A sum of squares for a compass model on an infinite decorated chain of three sites per cell

Each site has a spin ½ with Pauli matrices X, Y, Z, and a string is a product of these. H is the sum of h over all shifts of the site numbers by multiples of 3. Enclose the ground-state energy per cell, e₀, for
  (a) h = Z₁Z₂ + Y₁Y₃ + X₁X₄ + X₂X₄ + Y₂Y₅
  (b) h = 2Y₁Y₂ + X₁X₃ + 2X₁X₄ + 2Z₂Z₄ + 2X₂X₅

Bounds are rounded outwards (lower ones down, upper ones up). Unless stated otherwise, percentages come from the rounded numbers as printed.

(a) Giving each term its own lowest eigenvalue, e₀ ≥ −5. The aim is to write the energy as a constant plus squares A†A, whose means cannot be negative. H is unchanged by shifts. Average the ground state over them, and write ≃ between operators that then have equal means. In A†A, two strings with real coefficients leave a cross term only if they commute, and a relative factor i reverses that. Take
  A₁ = 4 + 6X₁X₄ − 2iX₁Y₄Z₅ + 4iX₁Z₄Y₆ − iX₂Z₄Y₆ + X₁X₂
    A₁†A₁ = 74 + 48X₁X₄ + 24Z₄Z₅ + 48Y₄Y₆ − 12X₁X₂Y₄Y₆ + 12X₂X₄ ≃ 74 + 48X₁X₄ + 24Z₁Z₂ + 48Y₁Y₃ − 12X₁X₂Y₄Y₆ + 12X₂X₄
  A₂ = 3 + 6X₂X₄ − 2iX₂Y₄Z₅ + 4iZ₂X₄Y₅ + iX₁Z₄Y₆
    A₂†A₂ = 66 + 36X₂X₄ + 24Z₄Z₅ + 48Y₂Y₅ + 12X₁X₂Y₄Y₆ ≃ 66 + 36X₂X₄ + 24Z₁Z₂ + 48Y₂Y₅ + 12X₁X₂Y₄Y₆
Let W = A₁†A₁ + A₂†A₂, and compare it with the energy term by term:
operator | coefficient in W | in 48h
Z₁Z₂ | 24 + 24 = 48 | 48
Y₁Y₃ | 48 | 48
X₁X₄ | 48 | 48
X₂X₄ | 12 + 36 = 48 | 48
Y₂Y₅ | 48 | 48
X₁X₂Y₄Y₆ | −12 + 12 = 0 | 0
1 | 74 + 66 = 140 | 0
So 48h ≃ W − 140. As ⟨W⟩ ≥ 0, e₀ ≥ −35/12 ≥ −2.9167.

For an upper bound, take these blocks side by side (unnormalized, with Z = 1 on ↑), repeated every six sites:
  (3 − 5i)|↑↑↑⟩ − 4|↑↑↓⟩ − 7|↑↓↑⟩ + (2 + 5i)|↑↓↓⟩ + (−1 + 6i)|↓↑↑⟩ + (6 − 2i)|↓↑↓⟩ + (4 − 2i)|↓↓↑⟩ + (−4 − 4i)|↓↓↓⟩ on sites 1, 2 and 3, with ⟨X₁⟩ = −226/257, ⟨X₂⟩ = −122/257, ⟨Y₂⟩ = −218/257, ⟨Y₁Y₃⟩ = −108/257, ⟨Z₁Z₂⟩ = −53/257
  (3 + i)|↑↑↑⟩ + 5|↑↑↓⟩ + (1 + 4i)|↑↓↑⟩ + (3 + 5i)|↑↓↓⟩ + (1 + i)|↓↑↑⟩ + 7|↓↑↓⟩ + i|↓↓↑⟩ + (3 + 5i)|↓↓↓⟩ on sites 4, 5 and 6, with ⟨X₄⟩ = 77/86, ⟨X₅⟩ = 22/43, ⟨Y₅⟩ = 36/43, ⟨Y₄Y₆⟩ = −17/43, ⟨Z₄Z₅⟩ = −8/43
A term's mean is the product of its parts' means in the blocks. The terms of h and of its shift by 3 give e₀ ≤ [−53/257 − 108/257 + (−226/257)·(77/86) + (−122/257)·(77/86) + (−218/257)·(36/43) − 8/43 − 17/43 + (77/86)·(−226/257) + (22/43)·(−226/257) + (36/43)·(−218/257)]/2 = −1305/514 ≤ −2.5389.

Hence −2.9167 ≤ e₀ ≤ −2.5389, a gap of 15% of the trial energy's depth below the spectrum's mean (at 0). A ring of 12 sites gives −2.677 (uncertified). Of the unrounded lower bound's slack in that ring, in shares rounded to add up, the squares in turn hold 49%, 51%.

(b) Term by term, e₀ ≥ −9. Average as before. Take
  A₁ = Y₁Z₂X₅ − 2X₂Y₄Z₅ + 2Z₄Y₅X₆
    A₁² = 9 − 4Y₁Y₂Y₄Y₅ − 8X₂X₄X₅X₆
  A₂ = 6 + Y₁Y₂ + 2X₁X₄ + 2Z₂Z₄ + 2X₂X₅ + Y₄Y₅ + X₄X₆
    A₂² = 51 + 12Y₁Y₂ + 24X₁X₄ + 24Z₂Z₄ + 24X₂X₅ + 12Y₄Y₅ + 12X₄X₆ + 2Y₁Y₂Y₄Y₅ + 2Y₁Y₂X₄X₆ + 8X₁X₂X₄X₅ + 4X₁X₆ + 4X₂X₄X₅X₆ ≃ 51 + 24Y₁Y₂ + 24X₁X₄ + 24Z₂Z₄ + 24X₂X₅ + 12X₁X₃ + 2Y₁Y₂Y₄Y₅ + 2Y₁Y₂X₄X₆ + 8X₁X₂X₄X₅ + 4X₁X₆ + 4X₂X₄X₅X₆
  A₃ = Y₁Y₂ + 2X₁X₄ − 2X₄X₆
    A₃² = 9 − 4Y₁Y₂X₄X₆ − 8X₁X₆
Let W = A₁² + 2A₂² + A₃²:
operator | in W | in 24h
Y₁Y₂ | 2·24 = 48 | 48
X₁X₃ | 2·12 = 24 | 24
X₁X₄ | 2·24 = 48 | 48
Z₂Z₄ | 2·24 = 48 | 48
X₂X₅ | 2·24 = 48 | 48
Y₁Y₂Y₄Y₅ | −4 + 2·2 = 0 | 0
X₂X₄X₅X₆ | −8 + 2·4 = 0 | 0
Y₁Y₂X₄X₆ | 2·2 − 4 = 0 | 0
X₁X₂X₄X₅ | 2·8 = 16 | 0
X₁X₆ | 2·4 − 8 = 0 | 0
1 | 9 + 2·51 + 9 = 120 | 0
So 24h ≃ W − 120 − 16X₁X₂X₄X₅. As ⟨W⟩ ≥ 0 and no string's mean exceeds 1 in size, e₀ ≥ (−120 − 16)/24 = −17/3 ≥ −5.6667.

For an upper bound, start from the uniform mixture with X₁X₃ = X₁X₄ = X₂X₅ = −1, repeated every three sites. With c = cos θ and s = sin θ, U = exp(iθG/2) has U†PU = cP + i·sPG if P anticommutes with G. Apply U, with all its repeats, in turn for
  G = Z₂Y₄X₆, c₁ = 40/41, s₁ = 9/41
  G = Z₁Y₂X₃, c₂ = 40/41, s₂ = −9/41
Only products of the fixed strings have nonzero means in the starting state, so ⟨Y₁Y₂⟩ = c₁s₂ = −360/1681, ⟨X₁X₃⟩ = −c₁c₂ = −1600/1681, ⟨X₁X₄⟩ = ⟨X₂X₅⟩ = −c₁²c₂² = −2560000/2825761, ⟨Z₂Z₄⟩ = −s₁c₂ = −360/1681. This gives ⟨h⟩ = 2·(−360/1681) − 1600/1681 + 2·(−2560000/2825761) + 2·(−360/1681) + 2·(−2560000/2825761) ≤ −5.4322.

Hence −5.6667 ≤ e₀ ≤ −5.4322, a gap of 4.3% of the trial energy's depth below the spectrum's mean (at 0). A ring of 12 sites gives −5.441. The squares hold 21%, 54%, 10%, and the leftover terms 15%.